Two-electron density-matrix bounds for triplet ZnC, (6e, 8o)

The bond length is set to 1.98 Å. H is the Coulomb Hamiltonian of 6 electrons in the 8 natural orbitals of a ³A₂ CASSCF/cc-pVDZ solution, with 15 inner orbitals (8 a₁, 1 a₂, 3 b₁, 3 b₂) kept full. This finite model is defined by its integrals in double precision, and its lower bounds say nothing about the continuum.

Orbitals (C2v labels; main atomic weights):
1 (a₁): σ; C 2s 77%, Zn 4s 16%
2 (a₁): mixed σ; Zn 4s 49%, C 2p 29%
3 (b₁), 4 (b₂): C 2pπ
5 (a₁): nonbonding σ; C 2p 54%, Zn 4s 23%
6 (b₁), 7 (b₂): Zn 4pπ
8 (a₁): σ*; Zn 4p 59%, C 2p 12%, non-valence 16%

The determinant Φ with occupations |22110000⟩ and unpaired spins up lies at −1815.5041 hartree. E is H's lowest triplet eigenvalue, in millihartree (mEh) from there, and −E will be called the correlation energy. How closely does each positivity condition bound E, and what does it forbid?

Energy bounds are rounded outwards (lower ones down, upper ones up). The gaps and percentages that follow come from the printed numbers, and are rounded down where marked ≥.

⟨H⟩ is linear in the one- and two-electron density matrices (the moments), so its minimum under conditions that every state obeys is a lower bound, here certified in interval arithmetic. The minimizing moments are called the optimum. With annihilators a, occupations n = a†a and their total N, ⟨B†B⟩ ≥ 0 for any linear combination B of monomials aa (D), a†a† (Q) or a†a (G). For aaa (T1) or a†aa (T2), the three-electron terms cancel in ⟨B†B + BB†⟩ ≥ 0. With S_z = S = 1, the sum rules are ⟨X(N↑ − 4)⟩ = ⟨X(N↓ − 2)⟩ = ⟨XS₊⟩ = 0 for X = 1 or a†a. They fix 6 ↑↑, 8 ↑↓ and 1 ↓↓ electron pairs, and 6, 24 and 15 hole pairs. The 876 distinct moments fill blocks of these sizes.
operators | A₁ | A₂ | B₁ | B₂
D, Q, ΔS_z = 0 | 24 | 8 | 16 | 16
D, Q, ΔS_z = ±1 | 8 | 4 | 8 | 8
G, ΔS_z = 0 | 48 | 16 | 32 | 32
G, ΔS_z = ±1 | 24 | 8 | 16 | 16
T1, ΔS_z = ±1/2 | 64 | 48 | 56 | 56
T1, ΔS_z = ±3/2 | 12 | 16 | 14 | 14
T2, ΔS_z = ±1/2 | 224 | 144 | 184 | 184
T2, ΔS_z = ±3/2 | 64 | 48 | 56 | 56

H couples Φ by V = 130 mEh to a function with occupations |20112000⟩ that lies Δ = 291 above it, so those two alone reach about Δ/2 − √(V² + Δ²/4) = −50. Full CI (384 ³A₂ functions) gives a state Ψ with the leading weights |22110000⟩ 0.788, |20112000⟩ 0.096, |21111000⟩ 0.074, |21011100⟩ 0.0051, |21101010⟩ 0.0051, |11111001⟩ 0.0029 and occupations 1.972, 1.698, 0.991, 0.991, 0.295, 0.018, 0.018, 0.017. Ψ proves E ≤ −103.928 and is numerically exact, so a lower bound's gap to that is its own slack. Among cheaper upper bounds, CISD (85 functions) gives −95.4, CISDT (227 functions) gives −100.8 and CISDTQ (349 functions) gives −103.862, with excitations counted by orbital occupations.

In the ladder, Pauli caps each spin orbital at one electron. An eigenvalue is the least value of a condition's mean square over B with coefficients of norm 1, and the last column has those below −10⁻⁵ of the next two conditions, at each optimum.
conditions | E ≥ | gap | gap over −E | seconds | eigenvalues
D | −1524 | 1420.072 | 1366% | 0.4 | Q −1.8, G −5.8
D+Pauli | −1096 | 992.072 | 955% | 0.4 | Q −0.86, G −3.0
DQ | −499 | 395.072 | 380% | 0.5 | G −1.1, T1 −0.35
DG | −124.4 | 20.472 | 20% | 0.7 | Q −0.037, T1 −0.041
DQG | −119.50 | 15.572 | 15% | 0.8 | T1 −0.010, T2 −0.021
DQG+T1 | −113.04 | 9.112 | 8.8% | 1.5 | T2 −0.0078
DQG+T2 | −104.540 | 0.612 | 0.59% | 8.5 | T1 −0.00005
DQG+T1+T2 | −104.540 | 0.612 | 0.59% | 9.4 | –

D alone lets orbital 1 [σ] hold 2.73 electrons, and Pauli closes 30% of the D gap.

The D+Pauli optimum violates Q, for example on orbitals 2 [mixed σ] and 5 [nonbonding σ]. For B = a†₂↑a†₅↑, B†B = (1−n₂↑)(1−n₅↑) = 1 − n₂↑ − n₅↑ + n₂↑n₅↑ has the mean 0.009 in Ψ, but −0.848 in that optimum. In all, Q closes 60% of the D+Pauli gap. Imposing this inequality alone gives E ≥ −1085, or 1.8% of the gain from Q. All of Q on these 2 orbitals gives E ≥ −1061, or 5.9% of that gain.

The DQ optimum violates G, for example on orbitals 3, 4 [C 2pπ]. Take B₁ = a†₃↑a₄↓ and B₂ = a†₄↑a₃↓.
rounded mean of | Ψ | DQ
B₁†B₁ = (1−n₃↑)n₄↓ = n₄↓ − n₃↑n₄↓ | 0.000 | 0.063
B₂†B₂ = n₃↓(1−n₄↑) = n₃↓ − n₃↓n₄↑ | 0.000 | 0.063
B₁†B₂ = a†₄↓a₃↑a†₄↑a₃↓ = −a†₄↑a†₄↓a₃↓a₃↑ | 0.000 | −0.277
In the last column the cross term's size exceeds the Cauchy–Schwarz limit √(0.063×0.063) = 0.063. For B = B₁ + B₂, ⟨B†B⟩ = 0.063 + 0.063 − 2×0.277 = −0.428, against 0.000 in Ψ. In all, G closes 96% of the DQ gap. Imposing this 2×2 block alone gives E ≥ −492, or 1.8% of the gain from G. All of G on these 2 orbitals gives E ≥ −490, or 2.4% of that gain.

The DG optimum violates Q, for example on orbitals 1 [σ], 2 [mixed σ] and 5 [nonbonding σ]. Take B₁ = a†₅↑a†₅↓, B₂ = a†₂↑a†₂↓ and B₃ = a†₁↑a†₁↓.
rounded mean of | Ψ | DG
B₁†B₁ = (1−n₅↑)(1−n₅↓) = 1 − n₅↑ − n₅↓ + n₅↑n₅↓ | 0.807 | 0.772
B₂†B₂ = (1−n₂↑)(1−n₂↓) = 1 − n₂↑ − n₂↓ + n₂↑n₂↓ | 0.102 | 0.099
B₃†B₃ = (1−n₁↑)(1−n₁↓) = 1 − n₁↑ − n₁↓ + n₁↑n₁↓ | 0.004 | 0.015
B₁†B₂ = a₅↓a₅↑a†₂↑a†₂↓ = a†₂↑a†₂↓a₅↓a₅↑ | −0.279 | −0.272
B₁†B₃ = a₅↓a₅↑a†₁↑a†₁↓ = a†₁↑a†₁↓a₅↓a₅↑ | −0.025 | −0.085
B₂†B₃ = a₂↓a₂↑a†₁↑a†₁↓ = a†₁↑a†₁↓a₂↓a₂↑ | 0.010 | 0.003
For B = B₁ + 2B₂ + 2B₃, the last column gives ⟨B†B⟩ = 0.772 + 4×0.099 + 4×0.015 − 4×0.272 − 4×0.085 + 8×0.003 = −0.176, against 0.095 in Ψ. In all, Q closes 24% of the DG gap. Imposing this 3×3 block alone gives E ≥ −123.65, or 15% of the gain from Q. All of Q on these 3 orbitals gives E ≥ −123.02, or 28% of that gain.

The DQG optimum violates T1, for example on orbitals 1 [σ], 3 [C 2pπ] and 6 [Zn 4pπ]. For B = a₆↑a₃↑a₁↓ (braces are anticommutators), {B†, B} = n₁↓n₃↑n₆↑ + (1−n₁↓)(1−n₃↑)(1−n₆↑) = 1 − n₁↓ − n₃↑ − n₆↑ + n₁↓n₃↑ + n₁↓n₆↑ + n₃↑n₆↑ has the mean 0.003 in Ψ, but −0.003 in that optimum. In all, T1 closes 41% of the DQG gap. Imposing this inequality alone gives E ≥ −119.48, or 0.3% of the gain from T1. All of T1 on these 3 orbitals gives E ≥ −119.48, or 0.3% of that gain.

The DQG optimum violates T2, for example on orbitals 1 [σ], 2 [mixed σ] and 5 [nonbonding σ]. Take B₁ = a†₁↓a₅↓a₅↑ and B₂ = a†₁↓a₂↓a₂↑.
rounded mean of | Ψ | DQG
{B₁†, B₁} = (1−n₁↓)n₅↑n₅↓ + n₁↓(1−n₅↑)(1−n₅↓) = n₁↓ − n₁↓n₅↑ − n₁↓n₅↓ + n₅↑n₅↓ | 0.800 | 0.775
{B₂†, B₂} = (1−n₁↓)n₂↑n₂↓ + n₁↓(1−n₂↑)(1−n₂↓) | 0.109 | 0.091
{B₁†, B₂} = [(1−n₁↓) + n₁↓]a†₅↑a†₅↓a₂↓a₂↑ = a†₅↑a†₅↓a₂↓a₂↑ | −0.279 | −0.277
In the last column the cross term's size exceeds the Cauchy–Schwarz limit √(0.775×0.091) = 0.266. For B = B₁ + 3B₂, ⟨B†B + BB†⟩ = 0.775 + 9×0.091 − 6×0.277 = −0.068, against 0.107 in Ψ. In all, T2 closes 96% of the DQG gap. Imposing this 2×2 block alone gives E ≥ −119.34, or 1.1% of the gain from T2. All of T2 on these 3 orbitals gives E ≥ −118.92, or 3.9% of that gain.

The DQG+T1 optimum violates T2, for example on orbitals 3, 4 [C 2pπ] and 6, 7 [Zn 4pπ]. Take B₁ = a†₇↓a₄↑a₃↑ and B₂ = a†₇↓a₇↑a₆↑.
rounded mean of | Ψ | DQG+T1
{B₁†, B₁} = n₃↑n₄↑(1−n₇↓) + (1−n₃↑)(1−n₄↑)n₇↓ = n₇↓ + n₃↑n₄↑ − n₃↑n₇↓ − n₄↑n₇↓ | 0.93710 | 0.91022
{B₂†, B₂} = n₆↑n₇↑(1−n₇↓) + (1−n₆↑)(1−n₇↑)n₇↓ | 0.00383 | 0.00296
{B₁†, B₂} = [(1−n₇↓) + n₇↓]a†₃↑a†₄↑a₇↑a₆↑ = a†₃↑a†₄↑a₇↑a₆↑ | 0.04825 | 0.05366
In the last column the cross term's size exceeds the Cauchy–Schwarz limit √(0.91022×0.00296) = 0.05191. For B = B₁ − 15B₂, ⟨B†B + BB†⟩ = 0.91022 + 225×0.00296 − 30×0.05366 = −0.03358, against 0.35135 in Ψ. In all, T2 closes 93% of the DQG+T1 gap. Imposing this 2×2 block alone gains next to nothing. All of T2 on these 4 orbitals gives E ≥ −112.78, or 3.1% of the gain from T2.

The optima's moments, here and above, are uncertified. In this selection, n with no arrow counts both spins, and S is an orbital's spin.
rounded mean of | Ψ | DQG+T1+T2 | DQG+T1 | DQG | DQ
n₁ | 1.972 | 1.971 | 1.964 | 1.958 | 1.546
n₂ | 1.698 | 1.696 | 1.674 | 1.681 | 1.237
n₃, n₄ | 0.991 | 0.991 | 0.985 | 0.982 | 0.911
n₅ | 0.295 | 0.297 | 0.327 | 0.324 | 0.673
n₆, n₇ | 0.018 | 0.019 | 0.023 | 0.024 | 0.244
n₈ | 0.017 | 0.017 | 0.021 | 0.025 | 0.236
a†₅↑a†₅↓a₂↓a₂↑ | −0.279 | −0.279 | −0.277 | −0.277 | −0.218
a†₈↑a†₈↓a₁↓a₁↑ | −0.041 | −0.042 | −0.053 | −0.063 | −0.113
a†₆↑a†₆↓a₂↓a₂↑ | −0.026 | −0.026 | −0.036 | −0.035 | −0.107
S₃·S₄ | 0.243 | 0.243 | 0.235 | 0.229 | 0.210
S₂·S₃ | −0.021 | −0.021 | −0.021 | −0.018 | −0.018

So −104.540 ≤ E ≤ −103.928. CISD provably holds at least 95.4/119.50 ≥ 79.8% of the correlation energy by DQG, and 95.4/104.540 ≥ 91.2% by DQG+T1+T2.